Handy–Bessis bounds for the well x⁸ − 0.25x⁴ + x²

A particle on the whole line has H = ½p² + V, with V = x⁸ − 0.25x⁴ + x² and ħ = m = 1. Bound the lowest level, E₀.

Bounds, including derived ones, are rounded outwards (lower ones down, upper ones up). Widths come from the printed numbers.

The lowest state has no node, so μₜ = ∫xᵗψ dx are the moments of a positive measure. For a test function h, (H − E)h = R with
  R = −0.5h″ + (x⁸ − 0.25x⁴ + x² − E)h.
At E = E₀, ∫Rψ dx = 0. Taking h = xᵗ for even t gives
  μₜ₊₈ − 0.25μₜ₊₄ + μₜ₊₂ − Eμₜ − 0.5t(t − 1)μₜ₋₂ = 0
With μ₀ = 1, in terms of E, μ₂, μ₄ and μ₆,
  μ₈ = E − μ₂ + 0.25μ₄
  μ₁₀ = 1 + Eμ₂ − μ₄ + 0.25μ₆
  μ₁₂ = (4E + 92μ₂ + μ₄ + 16Eμ₄ − 16μ₆)/16
  μ₁₄ = (4 − 16E + 16μ₂ + 4Eμ₂ + 232μ₄ + μ₆ + 16Eμ₆)/16
  μ₁₆ = (−64 + 4E + 64E² + 92μ₂ − 128Eμ₂ + 65μ₄ + 32Eμ₄ + 1760μ₆)/64

Their Hankel matrix must be positive. For instance,
  μ₄μ₈ − μ₆² = Eμ₄ − μ₂μ₄ + 0.25μ₄² − μ₆² ≥ 0
  μ₆μ₁₀ − μ₈² = (−16E² + 32Eμ₂ − 8Eμ₄ + 16μ₆ − 16μ₂² + 8μ₂μ₄ + 16Eμ₂μ₆ − μ₄² − 16μ₄μ₆ + 4μ₆²)/16 ≥ 0
Where that fails, some h has R > 0, which the integral above forbids at E₀. At E = 0.8,
  h = x⁴ − 4.4x² + 5.4
  h″ = 12x² − 8.8
  R = x¹² − 4.4x¹⁰ + 5.15x⁸ + 2.1x⁶ − 6.55x⁴ + 2.92x² + 0.08
R is positive, with minimum 0.080 at x = 0. As h > 0 too, the local energy E + R/h exceeds E, and E₀ > 0.8 (Barta).
At E = 0.84,
  h = x⁸ − 10x⁶ + 100x⁴ − 370x² + 438
  h″ = 56x⁶ − 300x⁴ + 1200x² − 740
  R = x¹⁶ − 10x¹⁴ + 99.75x¹² − 366.5x¹⁰ + 402.16x⁸ + 172.9x⁶ − 413.5x⁴ + 148.8x² + 2.08
R is positive, with minimum 2.1 at x = 0. Also h > 0, so E₀ > 0.84.
At E = 0.97,
  h = x⁶ − 10x⁴ + 34x² − 36
  h″ = 30x⁴ − 120x² + 68
  R = x¹⁴ − 10x¹² + 33.75x¹⁰ − 32.5x⁸ − 19.47x⁶ + 37.7x⁴ − 8.98x² + 0.92
R is positive, with minimum 0.34 at x ≈ ±0.371. Here h changes sign at x ≈ ±1.41. Kept only where h < 0, so that hR < 0, the test function is a trial state of energy below E, so E₀ < 0.97.
The table has the best bounds found as more moments are used, each with an exactly checked h. Diagonalization guides the search for E. The interval's width is relative to the first excitation energy, E₁ − E₀ ≈ 2.26.

moments up to | largest parity block | E₀ | width | seconds
x⁸ | 3 | ≥ −0.1 | — | 0.03
x¹⁰ | 3 | ≥ −0.1 | — | 0.03
x¹² | 4 | ≥ 0.83 | — | 0.05
x¹⁴ | 4 | [0.83, 0.948] | 0.052 | 0.05
x¹⁶ | 5 | [0.859, 0.944] | 0.038 | 0.05
x²⁰ | 6 | [0.8952, 0.914] | 0.0083 | 0.05
x²⁴ | 7 | [0.8964, 0.90021] | 0.0017 | 0.06
x²⁸ | 8 | [0.89968, 0.90019] | 2.3×10⁻⁴ | 0.07
x³² | 9 | [0.89970, 0.899796] | 4.2×10⁻⁵ | 0.08
x⁴⁰ | 11 | [0.8997713, 0.8997731] | 8.0×10⁻⁷ | 0.1

Any positive factor may multiply both the measure and the test function, which changes the recursion. With moments up to x¹⁴, and factors scaled to the diagonalized state's size:

factor | E₀ | width
exp(−0.5x²) | [0.83, 1.00] | 0.075
exp(−x²) | [0.77, 0.96] | 0.084
exp(−3x²) | [0.84, 1.21] | 0.16
exp(−0.4x⁴) | [0.64, 1.01] | 0.16
exp(−x⁴) | [−163.1, 1.07] | 73
exp(−3x⁴) | ≤ 1.5 | —

None of these factors narrows the interval.

Let E* be the lowest level for odd states. With test functions x h,
  R = −0.5h″ − x⁻¹h′ + (x⁸ − 0.25x⁴ + x² − E)h
  μₜ₊₈ − 0.25μₜ₊₄ + μₜ₊₂ − Eμₜ − 0.5t(t + 1)μₜ₋₂ = 0
  μ₈ = E − μ₂ + 0.25μ₄
  μ₁₀ = 3 + Eμ₂ − μ₄ + 0.25μ₆
  μ₁₂ = (4E + 156μ₂ + μ₄ + 16Eμ₄ − 16μ₆)/16
At E = 3,
  h = x⁸ − 20x⁶ + 150x⁴ − 430x² + 428
  h′ = 8x⁷ − 120x⁵ + 600x³ − 860x
  h″ = 56x⁶ − 600x⁴ + 1800x² − 860
  R = x¹⁶ − 20x¹⁴ + 149.75x¹² − 424x¹⁰ + 367.5x⁸ + 281.5x⁶ − 567x⁴ + 218x² + 6
R is positive, with minimum 6.0 at x = 0. Also h > 0, so E* > 3.
At E = 3.25,
  h = x⁶ − 8.4x⁴ + 23.9x² − 22.8
  h′ = 6x⁵ − 33.6x³ + 47.8x
  h″ = 30x⁴ − 100.8x² + 47.8
  R = x¹⁴ − 8.4x¹² + 23.65x¹⁰ − 19.7x⁸ − 17.625x⁶ + 35.9x⁴ − 16.475x² + 2.4
R is positive, with minimum 0.087 at x ≈ ±0.580. Here h changes sign at x ≈ ±1.55, so E* < 3.25.
Moments up to x⁴⁰ put E* in [3.1589921, 3.158999], and E* − E₀ in [2.2592190, 2.2592277].